Matching powers in a factorization for a well with exponential walls

(a) A particle on the line has H = −d²/dx² + V with V = (1/4)e^(−4x) − 3e^(−x) − 9e^x + (37/4)e^(2x) (ħ²/2m = 1). E₀ is its lowest energy. Choose the factorization so as to cancel as much of V as possible. Does it give E₀ exactly?
(b) As in (a), with V = 9e^(−4x) − 18e^(−x) − 9e^x + (37/4)e^(2x).

Bounds are rounded outwards (lower ones down, upper ones up). Gaps and percentages come from the rounded numbers as printed.

(a) Put y = e^(−x) > 0, so that y′ = −y and V = y⁴/4 − 3y − 9/y + 37/(4y²).

For real W(x), integrating ‖ψ′ + Wψ‖² by parts gives H = A†A + U, with A = d/dx + W and U = V + W′ − W². As A†A ≥ 0, E₀ ≥ inf U, and a number lies under U if the difference can be written with no negative term. Take W = ay² + by + k + s/y, and cancel the coefficients in U of
  y⁴: 1/4 − a² = 0, take a = −1/2
  y³: −2ab = b = 0, so b = 0
  y²: −2ak − b² − 2a = k + 1 = 0, so k = −1
  y: −2as − 2bk − b − 3 = s − 3 = 0, so s = 3

With W = −y²/2 − 1 + 3/y,
  W′ = y² + 3/y and W² = y⁴/4 + y² − 3y + 1 − 6/y + 9/y²
  U = 1/(4y²) − 1
  y²(U + 1) = 1/4 ≥ 0
so E₀ ≥ −1, though not with equality, as U isn't constant.

It pays to cancel less. For W = −y²/2 − 1 + 76/(25y),
  W′ = y² + 76/(25y) and W² = y⁴/4 + y² − 76y/25 + 1 − 152/(25y) + 5776/(625y²)
  U = y/25 − 1 + 3/(25y) + 21/(2500y²)
  y²(U + 13/15) = y³/25 − 2y²/15 + 3y/25 + 21/2500 = (1/25)y(y − 5/3)² + 2y/225 + 21/2500 ≥ 0
so E₀ ≥ −13/15 > −0.867.

Upper bound. The mean energy of any trial state is at least E₀. Take ψ = φ = y^(9/2) e^(−3y), so that ψ′/φ = 3y − 9/2. Averaging over the normalized φ², ⟨yⁿ⁺¹⟩/⟨yⁿ⟩ = (n + 9)/6, so ⟨1/y²⟩ = 9/14, ⟨1/y⟩ = 3/4, ⟨y⟩ = 3/2, ⟨y²⟩ = 5/2 and ⟨y⁴⟩ = 55/6. Then
  kinetic = ⟨9y² − 27y + 81/4⟩ = 45/2 − 81/2 + 81/4 = 9/4
  potential = ⟨y⁴/4 − 3y − 9/y + 37/(4y²)⟩ = 55/24 − 9/2 − 27/4 + 333/56 = −253/84
and E₀ ≤ 9/4 − 253/84 = −16/21 < −0.761.

So −0.867 ≤ E₀ ≤ −0.761, a gap of 2.4% of the zero-point energy (4.33). Numerically (uncertified) E₀ ≈ −0.8459. On the same scale the lower bounds −1.000 and −0.867 miss it by 3.6% and 0.49%, and the upper by 2.0%.

(b) Put y = e^(−x) > 0, so that y′ = −y and V = 9y⁴ − 18y − 9/y + 37/(4y²).

Take W = ay² + by + k + s/y, and cancel the coefficients in U of
  y⁴: 9 − a² = 0, take a = −3
  y³: −2ab = 6b = 0, so b = 0
  y²: −2ak − b² − 2a = 6k + 6 = 0, so k = −1
  y: −2as − 2bk − b − 18 = 6s − 18 = 0, so s = 3

With W = −3y² − 1 + 3/y,
  W′ = 6y² + 3/y and W² = 9y⁴ + 6y² − 18y + 1 − 6/y + 9/y²
  U = 1/(4y²) − 1
  y²(U + 1) = 1/4 ≥ 0
so E₀ ≥ −1, though not with equality, as U isn't constant.

It pays to cancel less. For W = −3y² − 1 + 91/(30y),
  W′ = 6y² + 91/(30y) and W² = 9y⁴ + 6y² − 91y/5 + 1 − 91/(15y) + 8281/(900y²)
  U = y/5 − 1 + 1/(10y) + 11/(225y²)
  y²(U + 49/75) = y³/5 − 26y²/75 + y/10 + 11/225 = (y − 1)²(y/5 + 29/600) + (1/200)(y − 1/3)² ≥ 0
so E₀ ≥ −49/75 > −0.654.

Upper bound. Take ψ = φ = y⁹ e^(−10y), so that ψ′/φ = 10y − 9. Averaging over the normalized φ², ⟨yⁿ⁺¹⟩/⟨yⁿ⟩ = (n + 18)/20, so ⟨1/y²⟩ = 25/17, ⟨1/y⟩ = 20/17, ⟨y⟩ = 9/10, ⟨y²⟩ = 171/200 and ⟨y⁴⟩ = 3591/4000. Then
  kinetic = ⟨100y² − 180y + 81⟩ = 171/2 − 162 + 81 = 9/2
  potential = ⟨9y⁴ − 18y − 9/y + 37/(4y²)⟩ = 32319/4000 − 81/5 − 180/17 + 925/68 = −347177/68000
and E₀ ≤ 9/2 − 347177/68000 < −0.605.

So −0.654 ≤ E₀ ≤ −0.605, a gap of 0.59% of the zero-point energy (8.37). Numerically (uncertified) E₀ ≈ −0.6303. On the same scale the lower bounds −1.000 and −0.654 miss it by 4.4% and 0.28%, and the upper by 0.30%.